Temple and Schur bounds for Ni₆ as an open chain of 6

All 6 sites are Ni²⁺ (s = 1). H = Σ J Sᵢ·Sⱼ over 5 bonds (model values, cm⁻¹):
J = 4 on 1–2, 2–3, 4–5
J = 3 on 3–4, 5–6
Bound E(S), the lowest energy of total spin S, and find the ground state's spin.

Bounds are rounded outwards (lower ones down, upper ones up), and the squared elements w and the terms of Schur's sum are rounded up. Errors and differences come from the printed numbers.

With S(…) summing spins, H is H₀ = 4 S(1,3)·S₂ + 3 S(4,6)·S₅ plus V = 3 S₃·S₄ + S₄·S₅. If S(1,3), S(1,2,3), S(4,6) and S(4,5,6) have spins a, b, c and d, H₀ has Kambe's levels ε = −2 a(a+1) + 2 b(b+1) − 1.5 c(c+1) + 1.5 d(d+1) − 7. Piece by piece,
  S₄·S(3,5) ≥ −1×(2 + 1) = −3
  2 S₃·S₄ ≥ −2×1×(1 + 1) = −4
Pairs in several pieces get their full J: 2 + 1 = 3 on 3–4. So V ≥ −3 − 4 = −7.

By Weyl, a sector's nth level is at least its nth ε − 7; ρ is this bound for n = 2. Its first Kambe state has ⟨H⟩ = η ≥ E, where each bond of V adds J × projection factors × the dot product of the groups it joins. V's squared elements w to other states follow from 6j symbols, and only nonzero ones are listed. Temple gives E ≥ η − Σw/(ρ − η) if η < ρ. The Schur complement gives E ≥ L if L < ρ and Σ w/(ε − 7 − L) ≤ η − L.

S = 0, 15 multiplets: (a, b, c, d) = (2, 1, 2, 1) at ε = −21, (2, 1, 1, 1) at −15, (1, 0, 1, 0) at −14, (1, 1, 2, 1) at −13, …
  η = −21 + 3×(3/4)×(3/4)×(−2) + 1×(1/2)×(−3) = −25.875, and ρ = −22.
  To (2, 1, 1, 1) at −15: w = (3×3 − 4×1)²×5/192 < 0.6511
  To (1, 0, 1, 0) at −14: w = 3²×25/108 < 2.084
  To (1, 1, 2, 1) at −13: w = 3²×15/64 < 2.11
  To (1, 1, 1, 1) at −7: w = 3²×25/576 < 0.3907
  To (2, 2, 2, 2) at −7: w = 3²×27/320 < 0.7594
  To (2, 2, 1, 2) at −1: w = 3²×1/320 < 0.02813
  To (1, 2, 2, 2) at 1: w = 3²×1/320 < 0.02813
  To (1, 2, 1, 2) at 7: w = 3²×1/8640 < 0.001042
  Temple: E ≥ −25.875 − 6.052502/3.875 ≥ −27.437.
  Schur: L = −26.777 works, as 0.6511/4.777 + 2.084/5.777 + 2.11/6.777 + 0.3907/12.777 + 0.7594/12.777 + 0.02813/18.777 + 0.02813/20.777 + 0.001042/26.777 ≤ 0.1363 + 0.3608 + 0.3114 + 0.0306 + 0.0595 + 0.0015 + 0.0014 + 0.0001 = 0.9016 ≤ 0.902.

S = 1, 36 multiplets: (a, b, c, d) = (2, 1, 2, 1) at ε = −21, (2, 1, 1, 0) at −18, (1, 0, 2, 1) at −17, (2, 1, 1, 1) at −15, …
  η = −21 + 3×(3/4)×(3/4)×(−1) + 1×(1/2)×(−3) = −24.1875, and ρ = −25.
  To (2, 1, 1, 0) at −18: w = 3²×5/16 = 2.8125
  To (1, 0, 2, 1) at −17: w = 3²×5/16 = 2.8125
  To (2, 1, 1, 1) at −15: w = (3×3 − 8×1)²×5/768 < 0.0065105
  To (2, 1, 2, 2) at −15: w = 3²×27/256 < 0.94922
  To (1, 1, 2, 1) at −13: w = 3²×15/256 < 0.52735
  To (2, 2, 2, 1) at −13: w = 3²×27/256 < 0.94922
  To (1, 0, 1, 1) at −11: w = 3²×25/432 < 0.52084
  To (1, 1, 1, 0) at −10: w = 3²×25/432 < 0.52084
  To (2, 1, 1, 2) at −9: w = 3²×1/256 < 0.035157
  To (1, 1, 1, 1) at −7: w = 3²×25/2304 < 0.097657
  To (1, 1, 2, 2) at −7: w = 3²×5/256 < 0.17579
  To (2, 2, 1, 1) at −7: w = 3²×5/256 < 0.17579
  To (2, 2, 2, 2) at −7: w = 3²×81/1280 < 0.56954
  To (1, 2, 2, 1) at −5: w = 3²×1/256 < 0.035157
  To (1, 1, 1, 2) at −1: w = 3²×5/6912 < 0.0065105
  To (2, 2, 1, 2) at −1: w = 3²×3/1280 < 0.021094
  To (1, 2, 1, 1) at 1: w = 3²×5/6912 < 0.0065105
  To (1, 2, 2, 2) at 1: w = 3²×3/1280 < 0.021094
  To (1, 2, 1, 2) at 7: w = 3²×1/11520 = 0.00078125
  Temple fails, as η ≥ ρ.
  Schur: L = −27.063 works, as 2.8125/2.063 + 2.8125/3.063 + 0.0065105/5.063 + 0.94922/5.063 + 0.52735/7.063 + 0.94922/7.063 + 0.52084/9.063 + 0.52084/10.063 + 0.035157/11.063 + 0.097657/13.063 + 0.17579/13.063 + 0.17579/13.063 + 0.56954/13.063 + 0.035157/15.063 + 0.0065105/19.063 + 0.021094/19.063 + 0.0065105/21.063 + 0.021094/21.063 + 0.00078125/27.063 ≤ 1.36331 + 0.91822 + 0.00129 + 0.18749 + 0.07467 + 0.1344 + 0.05747 + 0.05176 + 0.00318 + 0.00748 + 0.01346 + 0.01346 + 0.0436 + 0.00234 + 0.00035 + 0.00111 + 0.00031 + 0.00101 + 0.00003 = 2.87494 ≤ 2.8755.

S = 2, 40 multiplets: (a, b, c, d) = (2, 1, 2, 1) at ε = −21, (2, 1, 1, 1) at −15, (2, 1, 2, 2) at −15, (1, 1, 2, 1) at −13, …
  η = −21 + 3×(3/4)×(3/4) + 1×(1/2)×(−3) = −20.8125, and ρ = −22.
  To (2, 1, 1, 1) at −15: w = (3×3 + 8×1)²×5/768 < 1.8816
  To (2, 1, 2, 2) at −15: w = 3²×243/1280 < 1.7086
  To (1, 1, 2, 1) at −13: w = 3²×15/256 < 0.52735
  To (2, 2, 2, 1) at −13: w = 3²×243/1280 < 1.7086
  To (1, 0, 2, 2) at −11: w = 3²×1/16 = 0.5625
  To (2, 2, 1, 0) at −10: w = 3²×1/16 = 0.5625
  To (2, 1, 1, 2) at −9: w = 3²×9/1280 < 0.063282
  To (1, 1, 1, 1) at −7: w = 3²×25/2304 < 0.097657
  To (1, 1, 2, 2) at −7: w = 3²×9/256 < 0.31641
  To (2, 2, 1, 1) at −7: w = 3²×9/256 < 0.31641
  To (2, 2, 2, 2) at −7: w = 3²×189/6400 < 0.26579
  To (1, 0, 1, 2) at −5: w = 3²×1/432 < 0.020834
  To (1, 2, 2, 1) at −5: w = 3²×9/1280 < 0.063282
  To (1, 2, 1, 0) at −2: w = 3²×1/432 < 0.020834
  To (1, 1, 1, 2) at −1: w = 3²×1/768 < 0.011719
  To (2, 2, 1, 2) at −1: w = 3²×7/6400 < 0.0098438
  To (1, 2, 1, 1) at 1: w = 3²×1/768 < 0.011719
  To (1, 2, 2, 2) at 1: w = 3²×7/6400 < 0.0098438
  To (1, 2, 1, 2) at 7: w = 3²×7/172800 < 0.00036459
  Temple fails, as η ≥ ρ.
  Schur: L = −23.756 works, as 1.8816/1.756 + 1.7086/1.756 + 0.52735/3.756 + 1.7086/3.756 + 0.5625/5.756 + 0.5625/6.756 + 0.063282/7.756 + 0.097657/9.756 + 0.31641/9.756 + 0.31641/9.756 + 0.26579/9.756 + 0.020834/11.756 + 0.063282/11.756 + 0.020834/14.756 + 0.011719/15.756 + 0.0098438/15.756 + 0.011719/17.756 + 0.0098438/17.756 + 0.00036459/23.756 ≤ 1.07153 + 0.97301 + 0.14041 + 0.4549 + 0.09773 + 0.08326 + 0.00816 + 0.01001 + 0.03244 + 0.03244 + 0.02725 + 0.00178 + 0.00539 + 0.00142 + 0.00075 + 0.00063 + 0.00067 + 0.00056 + 0.00002 = 2.94236 ≤ 2.9435.

Diagonalization certifies −26.35507 ≤ E(0) ≤ −26.35506. Errors from that upper end, relative to η − E ≈ −25.875 + 26.35506 = 0.48006, with Schur and Ritz keeping the lowest Kambe states exactly:
  Weyl: ≥ −28 (343%)
  Temple: ≥ −27.437 (225%)
  1 state: ≥ −26.777 (88%), ≤ −25.875 (100%)
  2 states: ≥ −26.690 (70%), ≤ −25.944 (86%)
  3 states: ≥ −26.498 (30%), ≤ −26.109 (51%)
  5 states: ≥ −26.372 (3.5%), ≤ −26.282 (15%)
  9 states: ≥ −26.3579 (0.59%), ≤ −26.3457 (1.9%)
  14 states: ≥ −26.35507 (<0.01%), ≤ −26.35506 (<0.01%)
Second-order perturbation theory, −25.875 − 0.6511/6 − 2.084/7 − 2.11/8 − 0.3907/14 − 0.7594/14 − 0.02813/20 − 0.02813/22 − 0.001042/28 ≈ −26.630, is too low by 57% of η − E.

For other spins Weyl gives E(3) ≥ −22 from (2, 1, 2, 2), E(4) ≥ −14 from (2, 2, 2, 2), E(5) ≥ −5 from (2, 2, 2, 3), and no less for the rest. That leaves S = 0 and 1 open. With every sector diagonalized, E(0) ≤ −26.35506 and any other spin has E ≥ −25.4884, so 0 is lowest, by at least 0.86666 cm⁻¹.